The dipole moment μ_y of benzimidazole from energy bounds alone

Benzimidazole, C₇H₆N₂, has the SMILES c1ccc2[nH]cnc2c1, whose order numbers its heavy atoms. It is held planar, with these (y, z) in Å: C1 (0.91, −1.90), C2 (−0.50, −1.97), C3 (−1.28, −0.82), C4 (−0.61, 0.41), N5 (−1.04, 1.72), C6 (0.09, 2.51), N7 (1.21, 1.83), C8 (0.81, 0.50), C9 (1.58, −0.67). Hydrogens lie on the outer bisectors, with C–H = 1.09 Å and N–H = 1.01 Å. Ĥ is the Coulomb Hamiltonian of 10 π electrons (52 more are frozen) in 8 orbitals: π₁² π₂² π₃² π₄² π₅² of Hartree–Fock (RHF) in 6-31G, and the lowest 3 of the 4 virtual π combinations closest to the STO-3G space. Its rounded integrals define a finite-basis problem, not the continuum one. Energies are in mEh, with totals counted from E(RHF) = −377.315 Eh. The Fock levels are π₁ −613 (36% on N5), π₂ −474 (20% each on C1 and C2), π₃ −430 (36% on N7), π₄ −312 (30% on C1), π₅ −307 (24% on C2), π₆ 195 (25% on C6), π₇ 244 (31% each on C1 and C4) and π₈ 303 (28% on N7). Percentages are uncertified weights of orbitals on atoms and, below, of vectors in excitations i → a of the RHF determinant (only the largest are listed).

ψ is the lowest of 1176 ¹A′ states (in Cs), and A is the dipole moment μ_y, Σqy over all charges q, about the centre of nuclear charge (in D). Operators are projected on these states. Enclose ⟨A⟩ in ψ from the concavity of the lowest energy of Ĥ + λA, using a sharp floor under the second level and these trial states, found anew at each λ in fixed orbitals: Ritz vectors in the Hartree–Fock determinant's Krylov spaces. Bounds are rounded outwards. Widths are taken from the printed bounds; other table entries, intermediate steps and diagnostics use unrounded values.

As exceptions, the worked example's bounds on ⟨A⟩, its δ, each λ* and ratios quoted in the text come from the printed numbers. The Ritz bound U is rounded up, and Temple's L down.

Shell by shell, RHF gives −5.169 (frozen electrons) + 2×1.723 (π₁) + 2×0.182 (π₂) − 2×0.619 (π₃) − 2×0.121 (π₄) − 2×0.447 (π₅) ≈ −3.73. A's spectrum lies between A₋ = −35.6 and A₊ = 24.2. With ψ as a trial state, the lowest ¹A′ level of Ĥ + λ(A + 3.7) obeys E₀(λ) ≤ E₀(0) + λ(⟨A⟩ + 3.7). So ⟨A⟩ is enclosed by a Ritz bound U ≥ E₀(0) and Temple's L = E − σ²/(β − E) ≤ E₀(±λ), where E and σ are a trial state's mean energy and spread. β is the second level (at λ = 0, 48% π₄ → π₆) rounded down, and is proved by an untimed Cholesky factorization after lifting the lowest state. λ is in mEh per D.

Krylov 4 (4 functions) has U = −68.51. At λ = 5, L = −70.529 − 22.875²/(197 + 70.529) ≈ −72.49, so ⟨A⟩ ≥ −3.7 + (−72.49 + 68.51)/5 ≈ −4.5. At λ = −5, L = −71.274 − 27.053²/(192 + 71.274) ≈ −74.06, so ⟨A⟩ ≤ −3.7 + (−68.51 + 74.06)/5 ≈ −2.5.
λ | E | σ | β | L | ⟨A⟩
−20 | −107.93 | 50.1 | 153 | −117.55 | ≤ −1.2
−10 | −78.80 | 33.4 | 183 | −83.06 | ≤ −2.2
−5 | −71.27 | 27.1 | 192 | −74.06 | ≤ −2.5
−2 | −69.04 | 24.3 | 195 | −71.28 | ≤ −2.3
−1 | −68.68 | 23.6 | 196 | −70.79 | ≤ −1.4
0 | −68.51 | 23.1 | 197 | −70.52 | –
1 | −68.53 | 22.7 | 197 | −70.48 | ≥ −5.7
2 | −68.74 | 22.5 | 197 | −70.65 | ≥ −4.8
5 | −70.53 | 22.9 | 197 | −72.49 | ≥ −4.5
10 | −77.36 | 26.9 | 193 | −80.04 | ≥ −4.9
20 | −105.58 | 44.3 | 164 | −112.85 | ≥ −6.0

Summed over excited states, the uncertified curvature −E₀″(0) is χ = 2×2.54²/379 (19% π₄ → π₈) + 2×2.92²/394 (17% π₃ → π₆) + 2×2.62²/464 (39% π₃ → π₇) + 2×2.46²/493 (27% π₃ → π₈) + … ≈ 0.199. If the uncertainty δ = U − L(0) = 2.01 and χ stayed constant, ±λ would give a width of 2δ/λ + χλ, which is least, 1.8, at λ* = √(4.02/0.199) ≈ 4.5. Of the actual 2.0, rounding aside, about 52% comes from curvature, 39% from the errors of L and the rest from the error of U. Upper bounds E cannot replace L: doing so at λ = ±0.1 would claim [−3.634, −3.615], and miss the true −3.603.

For each trial space, trying round λ in a range set by λ*, the excitation gap and A's spread, and with the width in units of 0.130, the distance from RHF's −3.733 to the uncertified true −3.603:
trial | dimension | ms each | δ | λ* | best λ tried | lower | upper | width
RHF | 1 | <0.1 | 300 | 55 | ±20 | −30 | 24 | 420
Krylov 2 | 2 | 1 | 35 | 19 | ±10 | −9 | 2 | 85
Krylov 4 | 4 | 2 | 2.0 | 4.5 | ±5 | −4.5 | −2.5 | 15
Krylov 6 | 6 | 3 | 0.14 | 1.2 | ±1 | −3.84 | −3.35 | 3.8
Krylov 8 | 8 | 4 | 0.017 | 0.41 | ±0.5 | −3.69 | −3.51 | 1.4
Krylov 12 | 12 | 6 | 0.00016 | 0.040 | ±0.05 | −3.611 | −3.594 | 0.13

From Krylov 4 to Krylov 12, δ shrinks 12000-fold and the width 120-fold. The RHF value, −3.7331, is first excluded by Krylov 8, and Krylov 12 proves that correlation in this space raises ⟨A⟩ by 0.122 to 0.140 D. ⟨A⟩ is negative, as Krylov 4 is the first to prove. Of the uncertified shift, 0.130, changes of occupation (chiefly π₄ −0.048, π₅ −0.063, π₆ +0.069, π₇ +0.051 and π₈ +0.052) supply −0.046. The other 0.176 is off-diagonal, A_pq times the density matrix, with its largest terms from π₁–π₃ (2×4.11×0.0118 ≈ 0.097), π₃–π₈ (2×2.60×0.00882 ≈ 0.046) and π₅–π₆ (2×1.93×0.0113 ≈ 0.044).